The transverse-field Ising model on an 11-site fragment of the kagome lattice, at Γ = 1

With Pauli matrices on 11 sites, H = C − Γ Σ Xᵢ and C = Σ J ZᵢZⱼ over 14 bonds:
J = −1 on 1–2, 1–7, 2–3, 2–7, 3–4, 3–8, 4–5, 4–8, 5–6, 5–9, 6–9, 8–10, 8–11, 10–11
Bound the lowest energy E₀.

Bounds are rounded outwards (lower ones down, upper ones up), and the values g(b) are rounded down before they are summed. Errors come from the printed bounds.

C is least, −14, in 2 configurations, such as all up. So −14 − 11×1 = −25 ≤ E₀ ≤ −14. Give each site half of its bonds' energy, of size at most ½Σ|J|. Xᵢ anticommutes with that, so E₀ ≥ −6×√(1² + 1²) − 4×√(1² + 1.5²) − √(1² + 2²) ≥ −17.933.

No off-diagonal element is positive, so E₀ ≥ min Hψ/ψ over configurations, for any ψ > 0 (Barta). Take ψ = r^(C/2) with r = 0.634. If flipping site i raises C by 2bᵢ, then Hψ/ψ = Σ g(bᵢ) with g(b) = −b/2 − 0.634ᵇ, which is at least −2.162 at b = 4, −1.755 at 3, −1.402 at 2, −1.134 at 1, −1 at 0, −1.078 at −1, −1.488 at −2, −2.425 at −3, −4.19 at −4. The worst configuration at each value of C:
C | configurations | down spins of the worst | Hψ/ψ
−14 | 2 | {} | g(4) + 4g(3) + 6g(2) ≥ −17.594
−12 | 4 | {1,2,7} | g(4) + 2g(3) + 6g(2) + 2g(1) ≥ −16.352
−10 | 26 | {1} | g(4) + 3g(3) + 4g(2) + g(1) + g(0) + g(−2) ≥ −16.657
−8 | 48 | {2} | g(4) + 2g(3) + 4g(2) + g(1) + 2g(0) + g(−3) ≥ −16.839
−6 | 132 | {8} | 2g(3) + 4g(2) + 2g(1) + 2g(0) + g(−4) ≥ −17.576
−4 | 216 | {1,2,7,8} | g(3) + 4g(2) + 2g(1) + 2g(0) + g(−1) + g(−4) ≥ −16.899
−2 | 324 | {1,8} | g(3) + 2g(2) + 3g(1) + 3g(0) + g(−2) + g(−4) ≥ −16.639
0 | 432 | {2,8} | g(3) + 2g(2) + g(1) + 4g(0) + g(−1) + g(−3) + g(−4) ≥ −17.386
2 | 378 | {1,2,5,7,8} | 2g(2) + g(1) + 4g(0) + 2g(−1) + g(−3) + g(−4) ≥ −16.709
4 | 324 | {1,5,8} | 2g(1) + 5g(0) + g(−1) + g(−2) + g(−3) + g(−4) ≥ −16.449
6 | 162 | {2,5,8} | 6g(0) + 2g(−1) + 2g(−3) + g(−4) ≥ −17.196
So Barta's bound is E₀ ≥ −17.594.

The eigenvector certifies −16.37975 ≤ E₀ ≤ −16.37974. It has mean X ≈ 0.46, and weight ≈ 0.53 on the 2 minima of C. Optimized Barta and Rayleigh bounds, with sizes counted after symmetry, and errors from that upper end relative to the 2.37974 that it gains below −14:
  log ψ ∝ C (1 parameter): −17.588 (51%) and −15.816 (24%)
  a weight per bond (7 parameters): −17.038 (28%) and −15.893 (20%)
  + ZᵢZⱼ at distance 2 (11 parameters): −16.761 (16%) and −16.214 (7.0%)
  + all ZᵢZⱼ (18 parameters): −16.639 (11%) and −16.318 (2.6%)
  + any function of each bᵢ (22 parameters): −16.516 (5.7%) and −16.349 (1.3%)
Minimizing ⟨H⟩ subject only to ⟨O†O⟩ ≥ 0 needs no enumeration. It gives −16.772 (16%; 59 moments) with O spanned by 1 and single Paulis, −16.772 (16%; 120 moments) with bond ZZ too and −16.418 (1.6%; 625 moments, 0.3 s) with all bond strings.

The two simple lower bounds at other fields, each retuned:
Γ | anticommutation ≥ | r | Barta ≥ | E₀ ≤
0.25 | −14.29 | 0.43 | −14.37 | −14.14
3 | −36.00 | 0.84 | −35.31 | −34.35
10 | −110.95 | 0.9502 | −110.65 | −110.36